TM gap above band 3 of a rectangular photonic crystal of round rods, with plane group pm

Light in the plane of an infinite crystal obeys −∇²E = (2πν)² εE, for the field perpendicular to the plane, where ν is 1 over the vacuum wavelength. The cell is spanned by perpendicular vectors of lengths 1 and 1.25. With centres in fractional coordinates, ε = 12 in a disc of radius 0.08 centred at (1/2, 0.35); ε = 12 in discs of radius 0.12 centred at (1/4, 0) and (3/4, 0); and ε = 1 elsewhere. Bound max ν₃(k) and min ν₄(k) over the Brillouin zone.

Bounds, including that on |k|, are rounded outwards (lower ones down, upper ones up). So are the percentages that bound gap/midgap, which come from the printed bounds on ν.

Wave vectors are listed in the reciprocal basis, so exp(2πi G·r) is periodic for integers G = (h, j), and |G|² = h² + 0.64j². The discs fill f = π×0.08²/1.25 ≈ 0.01608 and 2×π×0.12²/1.25 ≈ 0.07238 of the cell. So ε has mean 1.973 and Fourier coefficients 11 × Σ f F S, where F = 2J₁(x)/x at x = 2π|G| × radius, and S is the mean of exp(−2πi G·r) over the centres. These are the first few, with each entry calculated from unrounded values:

G | G² | x | F | S | coefficient
(0, 1) | 0.64 | 0.40, 0.60 | 0.980, 0.955 | −0.588 − 0.809i, 1 | 0.659 − 0.140i
(1, 0) | 1 | 0.50, 0.75 | 0.969, 0.931 | −1, 0 | −0.171
(1, 1) | 1.64 | 0.64, 0.97 | 0.949, 0.888 | 0.588 + 0.809i, 0 | 0.099 + 0.136i
(0, 2) | 2.56 | 0.80, 1.21 | 0.921, 0.829 | −0.309 + 0.951i, 1 | 0.610 + 0.155i
(1, 2) | 3.56 | 0.95, 1.42 | 0.892, 0.767 | 0.309 − 0.951i, 0 | 0.049 − 0.150i
(2, 0) | 4 | 1.01, 1.51 | 0.879, 0.741 | 1, −1 | −0.435
(2, 1) | 4.64 | 1.08, 1.62 | 0.860, 0.705 | −0.588 − 0.809i, −1 | −0.650 − 0.123i

Write [g] for a function's matrix in the kept plane waves. Ritz's method, with [ε], gives upper bounds. By Cauchy–Schwarz, multiplication by a positive g is at least the operator that is [1/g]⁻¹ on those waves and 0 on the rest. Apply that to g = c − ε, with a constant c > 12. The omitted waves then decouple and see ε = c. So replacing [ε] by c − [1/g]⁻¹ gives lower bounds, so long as each omitted wave has |k + G|² ≥ cν².

Symmetry and time reversal leave 1/4 of the zone, a quadrilateral with corners Γ = (0, 0), Y = (0, 1/2), X = (1/2, 0) and S = (1/2, 1/2). There |k| ≤ 0.641, so c = (least omitted |G| − 0.641)²/0.73², rounded down, serves up to ν = 0.73. Where a coarse search puts the edges:

waves | next G² | c | ν₃ at X | ν₄ at S | time
15 | 4 | 3.46 | ≤ 0.555, no lower bound | ≤ 0.625, no lower bound | 3 ms
47 | 11.56 | 14.2 | [0.442, 0.521] | [0.578, 0.622] | 8 ms
133 | 35.24 | 52.6 | [0.5068, 0.5132] | [0.6174, 0.6194] | 52 ms
353 | 89.96 | 146 | [0.5111, 0.5126] | [0.61870, 0.61908] | 0.7 s

With 353 waves, the symmetry points and corners have:

k | vacuum ν² | ν₃ | ν₄
Γ | 0, 16/25 (×2), 1 (×2) | [0.472, 0.474] | [0.654, 0.656]
Y | 4/25 (×2), 29/25 (×4) | [0.468, 0.470] | [0.681, 0.684]
X | 1/4 (×2), 0.89 (×4) | [0.511, 0.513] | [0.686, 0.688]
S | 0.41 (×4) | [0.464, 0.467] | [0.618, 0.620]

The quadratic form is convex in k. So on a triangle, the top Ritz value in the centre's three lowest states is greatest at a corner, and bounds ν₃ from above. Five triangles give ν₃ ≤ 0.5366:

corners | its ν there
Γ, Y, S | 0.5350, 0.4922, 0.5251
Γ, (1/4, 0), (1/4, 1/4) | 0.4888, 0.5010, 0.4710
(1/4, 0), X, (1/4, 1/4) | 0.4988, 0.5366, 0.4781
(1/4, 1/4), X, (1/2, 1/4) | 0.4800, 0.5357, 0.5004
(1/4, 1/4), (1/2, 1/4), S | 0.4677, 0.5050, 0.4825

For ν₄, take the lower-bound form, replace it by its tangent in k at the centre, and add a large penalty, of rank three, on its own three lowest states there. The least eigenvalue is then at most ν₄², and concave in k, so it's least at a corner. Five triangles give ν₄ ≥ 0.5664:

corners | its ν there
Γ, Y, (1/4, 1/4) | 0.6043, 0.6552, 0.6536
Γ, X, (1/4, 1/4) | 0.6114, 0.6148, 0.6519
(1/4, 1/4), Y, (1/4, 1/2) | 0.6521, 0.6672, 0.6589
(1/4, 1/4), (1/4, 1/2), S | 0.6540, 0.6557, 0.5712
(1/4, 1/4), X, S | 0.6412, 0.6488, 0.5664

Now bisect the worst cell repeatedly, each half keeping its parent's bound if that is better.

triangles | max ν₃ ≤ | min ν₄ ≥ | gap/midgap ≥ | time
2 + 2 | 0.5547 | 0.4839 | not proved | 0.8 s
5 + 5 | 0.5366 | 0.5664 | 5.4% | 2.2 s
20 + 20 | 0.5130 | 0.6176 | 18.5% | 9.6 s
80 + 80 | 0.5126 | 0.6187 | 18.7% | 36 s

So 0.5126 < ν < 0.6187 has no TM mode. Conversely ν₃ ≥ 0.5111 at X and ν₄ ≤ 0.61908 at S, which encloses both edges and limits the ratio to 19.2%. Before rounding, the cutoff's uncertainty in those two levels makes up nearly all of the enclosures' combined width. Those two Ritz states hold 80% and 11% of their electric energy where ε = 12.

TE modes fill this gap: band 2 runs from below 0.39 at Y to above 0.682 at Γ.

With 147 waves and other sizes:

radius | max ν₃ | min ν₄
0.065, 0.105 | [0.554, 0.566] | [0.627, 0.630]
0.075, 0.115 | [0.519, 0.530] | [0.620, 0.624]
0.085, 0.125 | [0.489, 0.498] | [0.611, 0.615]
0.095, 0.135 | [0.463, 0.471] | [0.598, 0.603]

Raising ε anywhere lowers every frequency, so 0.566 < ν < 0.598 stays free of TM modes even if each radius errs independently by up to 0.015.